A sum of squares for two coupled anharmonic coordinates

(a) A particle in two dimensions has H = −∇² + V with V = 4x⁴ + y⁴/2 − x²y (ħ²/2m = 1). E₀ is its lowest energy. Enclose E₀ between a sum of squares and a Gaussian.
(b) As in (a), with V = 4x⁴ + 4y⁴ − x²y.

Bounds are rounded outwards (lower ones down, upper ones up). Gaps and percentages come from the rounded numbers as printed.

(a) For any real vector field W, H = ΣAᵢ†Aᵢ + U with Aᵢ = ∂ᵢ + Wᵢ and U = V + div W − |W|². So E₀ ≥ min U.

W = (x, y) has div W = 2 and |W|² = x² + y², so
  U = 4x⁴ + y⁴/2 − x²y − x² − y² + 2
    = 4(x² − y²/40 − 3y/40 − 3/20)² + (199/400)(y² − 3y/199 − 246/199)² + (1/5)(xy − x)² + (353/1990)(y − 108/353)² + 400/353
and E₀ ≥ 400/353 > 1.13.

W = (3x/2, y/2) has div W = 2 and |W|² = 9x²/4 + y²/4, so
  U = 4x⁴ + y⁴/2 − x²y − 9x²/4 − y²/4 + 2
    = 4(x² − y/8 − 9/32)² + (1/2)(y² − 3/4)² + (7/16)(y − 9/28)² + 19/14
and E₀ ≥ 19/14 > 1.35.

W = (4x/3, 2y/3 − 1/6) has div W = 2 and |W|² = 16x²/9 + 4y²/9 − 2y/9 + 1/36, so
  U = 4x⁴ + y⁴/2 − x²y − 16x²/9 − 4y²/9 + 2y/9 + 71/36
    = 4(x² − y/8 − 2/9)² + (1/2)(y² − 11/18)² + 5y²/48 + 343/216
and E₀ ≥ 343/216 > 1.58.

W = (3x/2, 3y/4 − x²/2) has div W = 9/4 and |W|² = x⁴/4 − 3x²y/4 + 9x²/4 + 9y²/16, so
  U = 15x⁴/4 + y⁴/2 − x²y/4 − 9x²/4 − 9y²/16 + 9/4
    = (15/4)(x² − y²/30 − 1/3)² + (119/240)(y² − 155/238)² + (1/4)(xy − x/2)² + 3x²/16 + 12361/7616
and E₀ ≥ 12361/7616 > 1.62.

Upper bound. Let ψ² be Gaussian with variances (α, β) and mean (0, y₀), so that its kinetic energy is 1/(4α) + 1/(4β). Here ⟨V⟩ = 12α² + y₀⁴/2 + 3y₀²β + 3β²/2 − y₀α. With α = 1/5, β = 2/5 and y₀ = 0, E₀ ≤ (5/4 + 5/8) + (12/25 + 6/25) = 519/200 < 2.60.

So 1.62 ≤ E₀ ≤ 2.60, a gap of 39% of the zero-point energy (2.51). Numerically (uncertified) E₀ ≈ 2.511. On the same scale the lower bounds 1.13, 1.35, 1.58 and 1.62 miss it by 55%, 46%, 37% and 35%, and the upper by 3.5%.

(b) W = (3x/2, 3y/2) has div W = 3 and |W|² = 9x²/4 + 9y²/4, so
  U = 4x⁴ + 4y⁴ − x²y − 9x²/4 − 9y²/4 + 3
    = 4(x² − y²/16 − y/8 − 9/32)² + (255/64)(y² − 2y/255 − 37/102)² + x²y²/2 + (223/510)(y − 155/446)² + 1879/892
and E₀ ≥ 1879/892 > 2.10.

W = (3x/2, 3y/2 − 1/8) has div W = 3 and |W|² = 9x²/4 + 9y²/4 − 3y/8 + 1/64, so
  U = 4x⁴ + 4y⁴ − x²y − 9x²/4 − 9y²/4 + 3y/8 + 191/64
    = 4(x² − y/8 − 9/32)² + 4(y² − 11/32)² + (7/16)(y + 3/28)² + 3925/1792
and E₀ ≥ 3925/1792 > 2.19.

W = (3x/2, 3y/2 − x²/4) has div W = 3 and |W|² = x⁴/16 − 3x²y/4 + 9x²/4 + 9y²/4, so
  U = 63x⁴/16 + 4y⁴ − x²y/4 − 9x²/4 − 9y²/4 + 3
    = (63/16)(x² − 2y/63 − 2/7)² + 4(y² − 5/16)² + (31/126)(y − 9/62)² + 4529/1984
and E₀ ≥ 4529/1984 > 2.28.

Upper bound. Here ⟨V⟩ = 12α² + 4y₀⁴ + 24y₀²β + 12β² − y₀α. With α = 1/5, β = 1/5 and y₀ = 0, E₀ ≤ (5/4 + 5/4) + (12/25 + 12/25) = 173/50 = 3.46.

So 2.28 ≤ E₀ ≤ 3.46, a gap of 35% of the zero-point energy (3.36). Numerically (uncertified) E₀ ≈ 3.362. On the same scale the lower bounds 2.10, 2.19 and 2.28 miss it by 38%, 35% and 32%, and the upper by 2.9%.